Is there a bond in the 5gπ state of LiHe⁴⁺?

An electron in ℝ³ has H = −½Δ − 3/r_A − 2/r_B in atomic units, with A and B fixed R apart. In ξ = (r_A+r_B)/R and η = (r_B−r_A)/R, the level that becomes 5g in the united atom, 5gπ, has axial angular momentum m = 1, no node in ξ and 3 nodes in η. With its energy E(R), does W = E + 6/R have a well, or dip under its limit at infinite R?

Bounds are rounded outwards (lower ones down, upper ones up), with distances after "good to" rounded up. The percentage and the limit on t come from the printed numbers, and are rounded down.

2pπ, 3dπ, 4fπ and 5gπ never cross, so at large R they end at −9/8 (n = 2 on A), −1/2 (n = 2 on B), −1/2 (n = 3 on A) and −9/32 (n = 4 on A), 5gπ with parabolic numbers n₁ = 0, n₂ = 2. There W ≈ −9/32 + 4/R − 8/R² − 16/R³ (uncertified), which repels at long range through the charges 2 and 2 of the fragments.

With E = −2p²/R², 2r_Ar_B(H−E) is the sum of X = −∂(ξ²−1)∂ + 1/(ξ²−1) + p²(ξ²−1) − 5Rξ on ξ > 1 and Y = −∂(1−η²)∂ + 1/(1−η²) + p²(1−η²) − Rη on |η| < 1. X's lowest eigenvalue α and Y's fourth β grow with p and cancel at the level, so 5gπ lies above a trial energy exactly when α + β > 0 there. On Laguerre and Legendre series, X and Y are diagonal plus a sum of squares. Dropping the squares beyond a cut gives exact floors under α and β, and zeroing the coefficients beyond it gives ceilings. At R = 16, cuts at N Laguerre and L Legendre terms give:
N | L | W ≥ | W ≤ | above −9/32?
2 | 5 | −0.625 | −0.050 | undecided
2 | 7 | −0.148 | −0.074 | yes
2 | 9 | −0.097 | −0.081 | yes
3 | 11 | −0.084 | −0.083 | yes

By the virial theorem the product RE falls as R grows, with slope −⟨−½Δ⟩. So a floor under E at R keeps W ≥ −9/32 inwards as far as (RE + 6)/(−9/32). From R = 120:
E(120) ≥ −0.299, so RW ≥ 120×(−0.299) + 6 = −29.88, good to 107.
E(107) ≥ −0.301, so RW ≥ 107×(−0.301) + 6 = −26.207, good to 94.
E(94) ≥ −0.304, so RW ≥ 94×(−0.304) + 6 = −22.576, good to 81.
E(81) ≥ −0.308, so RW ≥ 81×(−0.308) + 6 = −18.948, good to 68.
E(68) ≥ −0.313, so RW ≥ 68×(−0.313) + 6 = −15.284, good to 55.
E(55) ≥ −0.321, so RW ≥ 55×(−0.321) + 6 = −11.655, good to 42.
E(42) ≥ −0.334, so RW ≥ 42×(−0.334) + 6 = −8.028, good to 29.
E(29) ≥ −0.361, so RW ≥ 29×(−0.361) + 6 = −4.469, good to 16.
E(16) ≥ −0.459, so RW ≥ 16×(−0.459) + 6 = −1.344, good to 5.
E(5) ≥ −0.575, so RW ≥ 5×(−0.575) + 6 = 3.125, which isn't negative.
These 10 steps (90 ms) prove W ≥ −9/32 for all R ≤ 120. They exclude neither a well above −9/32 nor one beyond 120. The 4/R alone would allow steps of 4/(9/32) ≈ 14.2; the first is 13, and the shortest but the last 11.

At R = 16, E ≤ −0.4581 lies at least 0.176 under −9/32, which is at least 46.9% of the repulsion 6/16. Multiplying both charges by t and dividing R by t multiplies E by t² and the repulsion by t³, so 5gπ would dip under its limit for t < 0.469.